Slowest relaxation of a stirred mixture of 4 species

N particles react by
2A ⇌ 2B, k = 1 forward, 4 back
A + B ⇌ 2B, k = 2 forward, 4 back
A + C ⇌ B + C, k = 1 forward, 2 back
A + D ⇌ B + D, k = 1 forward, 2 back
B + D ⇌ 2C, k = 18 forward, 2 back
at rates k·nn′/N, or k·n(n − 1)/N for like reactants. Bound the master equation's least nonzero decay rate Δ, over all compositions, as N → ∞.

All bounds are rounded outwards (lower ones down, upper ones up). The percentage width comes from the printed bounds.

Write dp/dt = −Hp/N. Detailed balance holds at A:B:C:D = 2:1:3:1, so H is similar to a sum of positive terms hᵢⱼ, one for each pair of particles. It conserves n(C) + 2n(D). Two particles: H = [[2,0,−8], [0,2,−8], [−2,−2,16]] on AA,AB,BB; H = [[1,−2], [−1,2]] on AC,BC; H = [[1,−2,0], [−1,20,−4], [0,−18,4]] on AD,BD,CC; and H = 0 on any other pair. So a pair term has norm at most 23.737.

Upper bounds. The fractions obey a′ = −2a² − 2ab − ac − ad + 12b² + 2bc + 2bd, b′ = 2a² + 2ab + ac + ad − 12b² − 2bc − 20bd + 2c², c′ = 36bd − 4c², d′ = −18bd + 2c². Near an equilibrium, linear observables are eigenfunctions up to an error of order 1/√N, so each nonzero eigenvalue x of the linearized dynamics is at least Δ. Among the species present, its matrix is minus the Jacobian. For absent species it is instead minus the rate matrix of one such particle in that background, which counts as lost when a reaction leaves two of them. A search for equilibria with low x gave these examples. By composition A:B:C:D,
0:0:0:1 has [[1,−2,0,0], [−1,20,0,0], [0,0,0,0], [0,0,0,0]], x²(x² − 21x + 18) = 0, so Δ ≤ (21 − 3√41)/2 ≤ 0.895314.
2:1:0:0 has [[10,−20,0,0], [−10,20,0,0], [0,0,0,0], [0,0,0,18]]/3, x²(x − 6)(x − 10) = 0, so Δ ≤ 6.
2:1:18:36 has [[64,−128,0,0], [−64,776,−72,18], [0,−1296,144,−36], [0,648,−72,18]]/57, x²(361x² − 6346x + 8064) = 0, so Δ ≤ 1.379.
2:1:3:1 has [[14,−28,0,0], [−14,46,−12,18], [0,−36,24,−36], [0,18,−12,18]]/7, x²(7x² − 102x + 288) = 0, so Δ ≤ (51 − 3√65)/7 ≤ 3.831.
2:1:6:4 has [[20,−40,0,0], [−20,112,−24,18], [0,−144,48,−36], [0,72,−24,18]]/13, x²(169x² − 2574x + 5400) = 0, so Δ ≤ (99 − 3√489)/13 ≤ 2.513.

Lower bounds. H² sums products of pair terms that coincide (≥ 0), share one particle (T) or are disjoint (R ≥ 0). If T + tR ≥ κH for n particles and some fixed t, averaging over the n-subsets of N particles gives T + tR(n − 3)/(N − 3) ≥ κH(N − 2)/(n − 2). For large N the left side is at most H², so Δ ≥ κ/(n − 2). For n = 3, κ is the least generalized eigenvalue away from the zero mode. On the classes of connected states on which H acts:
AAA,AAB,ABB,BBB: H = [[6,0,−8,0], [0,6,−8,−24], [−6,−4,20,−24], [0,−2,−4,48]], T = [[24,0,−64,192], [0,56,0,−672], [−48,0,248,−1104], [24,−56,−184,1584]], 5κ³ − 218κ² + 1760κ − 3360 = 0, κ = 2.848
AAC,ABC,BBC: H = [[4,−2,−8], [−2,5,−12], [−2,−3,20]], T = [[10,−4,−24], [−4,36,−128], [−6,−32,152]], 8κ² − 89κ + 172 = 0, κ = (89 − √2417)/16
AAD,ABD,ACC,BBD,BCC: H = [[4,−2,0,−8,0], [−2,23,−4,−12,0], [0,−18,6,0,−4], [−2,−3,0,56,−4], [0,0,−2,−36,8]], T = [[10,−4,0,−312,32], [−4,144,−20,−704,56], [0,−90,22,360,−44], [−78,−176,20,2096,−160], [72,126,−22,−1440,116]], 76κ⁴ − 3211κ³ + 11033κ² + 45570κ − 157608 = 0, κ = −3.691
ACD,BCD,CCC: H = [[2,−4,0], [−2,22,−12], [0,−18,12]], T = [[6,−48,24], [−24,228,−120], [18,−180,96]], κ² − 11κ + 6 = 0, κ = (11 − √97)/2
ADD,BDD,CCD: H = [[2,−4,0], [−2,40,−4], [0,−36,4]], T = [[6,−84,8], [−42,804,−80], [36,−720,72]], κ² − 21κ + 18 = 0, κ = (21 − 3√41)/2
That proves nothing.
For n = 4, t = 1, κ is the least generalized eigenvalue away from the zero mode. On the worst classes of connected states on which H acts:
AAAD,AABD,AACC,ABBD,ABCC,BBBD,BBCC: H = [[9,−2,0,−8,0,0,0], [−3,28,−4,−12,0,−24,0], [0,−18,10,0,−4,0,−8], [−6,−6,0,61,−4,−30,0], [0,0,−4,−36,12,0,−16], [0,−2,0,−5,0,108,−4], [0,0,−2,0,−4,−54,28]], T + R = [[66,−16,0,−392,32,288,0], [−24,442,−56,−728,56,−2472,128], [0,−252,84,360,−60,864,−96], [−294,−364,40,2856,−196,−4368,176], [216,252,−60,−1764,242,1944,−440], [36,−206,16,−728,36,9792,−448], [0,144,−24,396,−110,−6048,680]], κ = −2.007
AACD,ABCD,ACCC,BBCD,BCCC: H = [[6,−4,0,−8,0], [−4,26,−12,−16,0], [0,−18,15,0,−6], [−2,−4,0,60,−12], [0,0,−3,−36,18]], T + R = [[36,−64,24,−320,96], [−64,466,−204,−1104,240], [36,−306,186,504,−180], [−80,−276,84,2864,−648], [72,180,−90,−1944,492]], 83κ⁴ − 5907κ³ + 97868κ² − 405732κ − 267904 = 0, κ = −0.5771
AADD,ABDD,ACCD,BBDD,BCCD,CCCC: H = [[6,−4,0,−8,0,0], [−4,44,−4,−16,0,0], [0,−36,7,0,−6,0], [−2,−4,0,96,−4,0], [0,0,−3,−72,28,−24], [0,0,0,0,−18,24]], T + R = [[36,−100,8,−608,32,0], [−100,1186,−108,−1896,80,0], [72,−972,114,1008,−156,96], [−152,−474,28,7400,−400,96], [144,360,−78,−7200,948,−672], [0,0,36,1296,−504,480]], κ = −0.6462
ACDD,BCDD,CCCD: H = [[3,−6,0], [−3,42,−12], [0,−36,12]], T + R = [[18,−180,48], [−90,1260,−360], [72,−1080,312]], (κ − 2)(κ − 30) = 0, κ = 2
ADDD,BDDD,CCDD: H = [[3,−6,0], [−3,60,−4], [0,−54,4]], T + R = [[18,−252,16], [−126,2412,−160], [108,−2160,144]], κ² − 42κ + 72 = 0, κ = 21 − 3√41
That proves nothing.

Lower bounds on Δ as n grows. Knabe's version uses only the n-particle gap ε and the pair term's norm, and the other columns are κ/(n − 2):
n | largest matrix | gap ε of H ≥ | Knabe (ε − 23.737)/(n − 2) | t = 0 | t = 1 | t = 100 | seconds
3 | 5 | 2.191 | none | fails (≈ −3.7) | fails (≈ −3.7) | fails (≈ −3.7) | 0.03
4 | 7 | 3.098 | none | fails (≈ −1.3) | fails (≈ −1.0) | 0.277 | 0.04
5 | 9 | 4 | none | fails (≈ −0.29) | 0.371 | 0.895313 | 0.06
7 | 15 | 5.796 | none | 0.584 | 0.895313 | 0.895313 | 0.1
10 | 26 | 8.487 | none | 0.895313 | 0.895313 | 0.895313 | 0.2
15 | 51 | 12.96 | none | 0.895313 | 0.895313 | 0.895313 | 0.4
25 | 126 | 21.92 | none | 0.895313 | 0.895313 | 0.895313 | 2

So 0.895313 ≤ Δ ≤ 0.895314, a width of under 0.001% of the upper bound. A worst state (uncertified) at n = 25, t = 100 has mean composition 4:≈0:<1:96%, against 0:0:0:100% for the best equilibrium above.